The spin of five strongly repelling electrons on an eight-dot piece of the triangular lattice

The dots, with one orbital each, lie on a triangular grid:

   1   2   3
 4   5       6
       7   8

The 10 nearest-neighbour bonds are 1–2–3, 4–5, 7–8, 1–4, 1–5, 2–5, 3–6, 5–7 and 6–8. The Hamiltonian is H = −t Σ hᵢⱼ + U Σ nᵢ↑nᵢ↓, where hᵢⱼ = Σσ (c†ᵢσ cⱼσ + h.c.) hops along a bond. Here t = 1, so energies are in units of t.

This finite Hubbard model holds five electrons, and E(S) is its lowest energy with total spin S. Which spin does the ground state have at large U, and from which U on can that be proved?

Each U that suffices for the proof is rounded up, as are bounds marked ≤. Ratios come from the printed numbers.

The one-electron levels are −2.7999, −1.5643, −1.0377, −0.0868, 0.6516, 1.2590, 1.4587 and 2.1193. The fully polarized state fills the lowest five, for an energy of −4.8371 at any U. Let T be the hopping, P project on states with no doubly occupied dot, and Q = 1 − P. At U = ∞ only PTP is left.

S | multiplets in P | in Q | lowest of T | lowest of PTP
1/2 | 280 | 728 | −9.7661 | −5.57951
3/2 | 224 | 280 | −8.2886 | −5.52957
5/2 | 56 | 0 | −4.8371 | −4.83709

The doublet wins at U = ∞, and since that state feels no repulsion, its energy E* ≈ −5.57951 is an upper bound at every U. For another spin, let γ be the height of PTP above E*, and κ the depth of T below E*, so that Q(H − E*)Q ≥ U − κ. With B = QTP, the Schur complement shows that this spin lies above E* once U > κ + ‖B(PTP − E*)⁻¹B†‖, and more crudely once U > κ + ‖B‖²/γ. For S = 3/2 the crude value is about 2.7091 + 13.14/0.04994. Keeping all of QHQ gives the exact U at which the spin passes E*. Each value is rounded up and verified (0.1 s in all), and covers every larger U. S = 5/2 has no states in Q, and stays above E*.

S | κ | γ | ‖B‖² | U that suffices: crude | with the resolvent | with all of QHQ
3/2 | 2.7091 | 0.04994 | 13.14 | 266 | 213 | 208

So the ground state is a doublet for every U ≥ 208. The crude test asks for 1.28 times that, and the resolvent for 1.02 times. The doublet's own energy is lower at finite U, and an upper bound found at one U holds for all smaller U. Using it in place of E* extends the proof a step at a time.

from U | E(1/2) ≤ | first other spin to reach it | proved down to U
208 | −5.6476 | 3/2 | 86.9
86.9 | −5.7429 | 3/2 | 47.2
47.2 | −5.8772 | 3/2 | 28.2
28.2 | −6.0668 | 3/2 | 17.4
17.4 | −6.3383 | 3/2 | 10.7
10.7 | −6.7280 | 3/2 | 6.15
6.15 | −7.3099 | 3/2 | 2.86
2.86 | −8.1986 | 3/2 | 0.21

Together these prove S = 1/2 for all U ≥ 0.21, where we stop. Uncertified values of E(S) − E*, for the spins that depend on U, are:

U | S = 1/2 | S = 3/2
10 | −1.212 | −0.798
20 | −0.670 | −0.424
50 | −0.281 | −0.152
100 | −0.142 | −0.053
200 | −0.071 | −0.002
500 | −0.028 | 0.029
1000 | −0.014 | 0.040

Other electron numbers N < 8 go the same way. Near ties at U = ∞ are left undecided.

N | E* | other S | κ | γ | ‖B‖² | U with the resolvent | with all of QHQ
2 | −4.6191 (S = 0) | 1 | −0.2549 | 0.2549 | 0.00 | 0 | 0
3 | −5.6029 (S = 1/2) | 3/2 | −0.2010 | 0.2010 | 0.00 | 0 | 0
4 | −6.1460 (S = 1) | 0 | 2.5824 | 0.1558 | 19.08 | 67.7 | 61.8
4 | the same | 2 | −0.6573 | 0.6573 | 0.00 | 0 | 0
6 | −4.325 (S = 0 or 1, within 0.01) | – | – | – | – | – | –
7 | −2.580 (S = 1/2, 3/2 or 5/2, within 0.01) | – | – | – | – | – | –